The one-dimensional soft-Coulomb model of [Li–H–Li]³⁺

Four electrons on a continuous line repel by w(r) = 1/√(r² + 1), in atomic units. Fixed nuclei of charges 3, 1 and 3 at x = −1.75, −0.25 and 1.75 attract each with v(x) = −3/√((x + 1.75)² + 1) − 1/√((x + 0.25)² + 1) − 3/√((x − 1.75)² + 1). E is the lowest singlet, and E′ the lowest triplet. Nuclear repulsion is not included.

Bounds, including those on v and orbital energies, are rounded outwards (lower ones down, upper ones up). Gaps come from the printed numbers.

Cutting the line at ±9 with Neumann conditions can only lower E, and v ≥ −0.802 outside. With one, two, three or four electrons out there, their repulsion dropped and the rest bounded as below, the energy is at least −10.103 − 0.802 = −10.905, −7.394 − 2 × 0.802 = −8.998, −3.986 − 3 × 0.802 = −6.392 or −4 × 0.802 = −3.208. So a lower bound for |x| < 9 holds on the whole line, up to −10.905.

At the nuclei, v(−1.75) = −3 − 1/√3.25 − 3/√13.25 = −4.379, v(−0.25) = −3/√3.25 − 1 − 3/√5 = −4.006 and v(1.75) = −3/√13.25 − 1/√5 − 3 = −4.271. Inside the cuts, orbitals 1 to 5 have energies of at least −3.986, −3.669, −3.004, −2.367, −1.865. Dropping w gives E ≥ −2 × 3.986 − 2 × 3.669 = −15.310.

A preliminary trial state gives E ≤ −12.28. Bazley's inequality w ≥ P[P(w + c)⁻¹P]⁻¹P − c holds for any projection P and shift c > 0. If P keeps the orbital products with energy under the cutoff −12.28 + 6c, all others stay at or above −12.28, and a finite matrix gives the bound. Projected singly, the pairs in the orbitals (1,1,2,2), even or odd under exchange, would trade means for harmonic means:
pair | number | ⟨w⟩ | 1/⟨1/(w + 0.1)⟩ − 0.1
(1,1) even | 1 | 0.660 | 0.578
(1,2) odd | 3 | 0.556 − 0.156 ≈ 0.400 | 0.366
(1,2) even | 1 | 0.556 + 0.156 ≈ 0.712 | 0.633
(2,2) even | 1 | 0.590 | 0.471
First order is about −15.310 + 0.660 + 3 × 0.400 + 0.712 + 0.590 ≈ −12.148. The cutoff −11.68 keeps 52 singlets and gives −12.297. The best trial state's main configurations in the first eight orbitals have these uncertified weights.
orbitals | energy | in that matrix's lowest state | in the best trial state
(1,1,2,2) | −2 × 3.986 − 2 × 3.669 = −15.310 | 0.8945 | 0.8929
(1,2,2,3) | −3.986 − 2 × 3.669 − 3.004 = −14.328 | 0.0629 | 0.0621
(1,1,2,4) | −2 × 3.986 − 3.669 − 2.367 = −14.008 | 0.0322 | 0.0332
(1,1,2,3) | −2 × 3.986 − 3.669 − 3.004 = −14.645 | 0.0039 | 0.0038
(1,1,3,3) | −2 × 3.986 − 2 × 3.004 = −13.980 | 0.0024 | 0.0026
(1,2,2,5) | −3.986 − 2 × 3.669 − 1.865 = −13.189 | 0.0016 | 0.0018
(1,2,2,4) | −3.986 − 2 × 3.669 − 2.367 = −13.691 | 0.0004 | 0.0005
all others | – | 0.0021 | 0.0031

Rayleigh–Ritz with walls at ±9 gives upper bounds, and gaps are relative to w's effect, 3.02.
c | cutoff | Neumann states | lower | upper | gap | time
0.1 | −11.68 | 52 | −12.297 | −12.283 | 0.46% | 80 ms
0.3 | −10.48 | 145 | −12.2900 | −12.2852 | 0.16% | 0.12 s
0.7 | −8.08 | 671 | −12.28674 | −12.28578 | 0.032% | 0.44 s
So −12.28674 ≤ E ≤ −12.28578. Removing electrons in turn (the least spin is lowest, by Lieb–Mattis) leaves [Li–H–Li]⁴⁺ in [−10.10191, −10.10173], costing 2.18387 to 2.18501, then [Li–H–Li]⁵⁺ in [−7.39376, −7.39374], costing 2.70797 to 2.70817, then [Li–H–Li]⁶⁺ in [−3.98590, −3.98589], costing 3.40784 to 3.40787.

The same method encloses the other state.
state | bound without w (inside the cuts) | main orbitals and weight | lower | upper | minus E
lowest triplet | −14.645 | (1,1,2,3), 88% | −11.6981 | −11.6970 | [0.58768, 0.58974]

Moving the three nuclei gives:
spacings | nuclear repulsion | that plus E | E′ − E
0.5, 1 | 3w(0.5) + 3w(1) + 9w(1.5) = 9.7969 | [−4.8827, −4.8808] | [0.7068, 0.7107]
1, 1.5 | 3w(1) + 3w(1.5) + 9w(2.5) = 7.1279 | [−6.2763, −6.2749] | [0.6544, 0.6587]
1.5, 2 | 3w(1.5) + 3w(2) + 9w(3.5) = 5.478232 | [−6.80851, −6.80754] | [0.58768, 0.58974]
2, 2.5 | 3w(2) + 3w(2.5) + 9w(4.5) = 4.4082 | [−7.0165, −7.0144] | [0.5274, 0.5342]
3, 3.5 | 3w(3) + 3w(3.5) + 9w(6.5) = 3.1414 | [−7.1736, −7.1677] | [0.4835, 0.4942]
The total falls at each step outwards.